Bounds on the spin states of a linear trimer of e_g ions with two electrons

The cluster has six orbitals and two electrons, with model parameters in eV:
- ions A, B and C: orbitals z² and x²−y² at ε = 0, with x²−y² raised by 0.5; U = 3, J = 0.7
Each atom has Σ εᵢnᵢ + U Σ nᵢ↑nᵢ↓, plus Kanamori's (U − 5J/2)nᵢnⱼ − 2J Sᵢ·Sⱼ + J(c†ᵢ↑c†ᵢ↓cⱼ↓cⱼ↑ + h.c.) for each pair of its orbitals. The hopping −t Σσ (c†ᵢσ cⱼσ + h.c.) has t = 0.2 for A(z²)–B(z²) and B(z²)–C(z²).

E(S) is this finite model's lowest energy with total spin S. Which spin is lowest, and how much of the Hilbert space does a proof need?

Bounds are rounded outwards (lower ones down, upper ones up). Unless stated otherwise, differences and percentages come from the printed numbers, and those marked ≤ are rounded up.

Write n(s) for an atom with n electrons and spin s. The atomic multiplets used below are
- A, B and C: 0(0) at 0; 1(1/2) at 0; 2(0) at 2.640 and 4.360

Sort the states of spin S into classes by the multiplet on each atom, merging classes that differ by a symmetry of the bond pattern. If a state's parts have lengths xₖ, then ⟨H⟩ ≥ Σ fₖxₖ² − 2Σ τₖₗxₖxₗ, where fₖ is class k's atomic energy and τₖₗ, for l < k, is the norm of the hopping between two classes. So this comparison matrix's lowest eigenvalue bounds E(S) from below. H also conserves the parity of the electron count in each of {A(z²), B(z²), C(z²)}, A(x²−y²), B(x²−y²) and C(x²−y²), so each parity sector can have its own matrix, and E(S) is at least the least of their bounds. Numerically a lowest state lies in (even, even, even, even) for S = 0 and 1. There the matrix has six classes for S = 0 and two classes for S = 1.

class | A B C | f | τ to earlier rows, S = 0 | τ to earlier rows, S = 1 | x² at the bound, S = 0 | true weight
1 | 1(1/2) 0(0) 1(1/2) | 0 | – | – | 0.429 | 0.429
2 | 1(1/2) 1(1/2) 0(0) | 0 | 0.283 to 1 | 0.283 to 1 | 0.558 | 0.558
3 | 0(0) 2(0) 0(0) | 2.64 | 0.356 to 2 | no such state | 0.008 | 0.008
4 | 2(0) 0(0) 0(0) | 2.64 | 0.251 to 2 | no such state | 0.004 | 0.004
5 | 0(0) 2(0) 0(0) | 4.36 | 0.183 to 2 | no such state | 0.0009 | 0.0009
6 | 2(0) 0(0) 0(0) | 4.36 | 0.129 to 2 | no such state | 0.0004 | 0.0004

With their entries unrounded, the matrices' lowest eigenvalues are at least −0.3227 and −0.2829. Next, keep all states below a cut in f. Alone they give an upper bound. Keeping their coupling to the rest, whose own block is replaced by floors from its comparison matrix, gives a lower bound. For S = 0 the cuts keep 9 and 18 of 21 states. The last row is a verified diagonalization, and the others took 0.09 s in all.

method | E(0) | E(1)
classes by charge alone | ≥ −0.327 | ≥ −0.320
classes by multiplet | ≥ −0.323 | ≥ −0.283
classes by multiplet and parity | ≥ −0.323 | ≥ −0.283
cut at 1 eV | [−0.323, −0.282] | [−0.283, −0.282]
cut at 3 eV | [−0.323, −0.316] | [−0.283, −0.282]
all states | [−0.3227, −0.3226] | [−0.2829, −0.2828]

For S = 0 the multiplet bound in the sector shown is tight to 10⁻⁶ eV before rounding. The ground state is a singlet, and the triplet is 39.7 to 39.9 meV higher. Given its upper bound, the rows down to classes by charge alone already exclude the other spin shown.

With every hopping scaled, the bound by multiplet and parity and a numerical eigenvector give these brackets.

factor | E(0) | E(1) | width/|E(0)|
0.25 | [−0.07330, −0.07329] | [−0.07072, −0.07071] | ≤0.02%
0.5 | [−0.15166, −0.15165] | [−0.14143, −0.14142] | ≤0.01%
1.5 | [−0.51098, −0.51097] | [−0.42427, −0.42426] | ≤0.01%
2 | [−0.71407, −0.71406] | [−0.56569, −0.56568] | ≤0.01%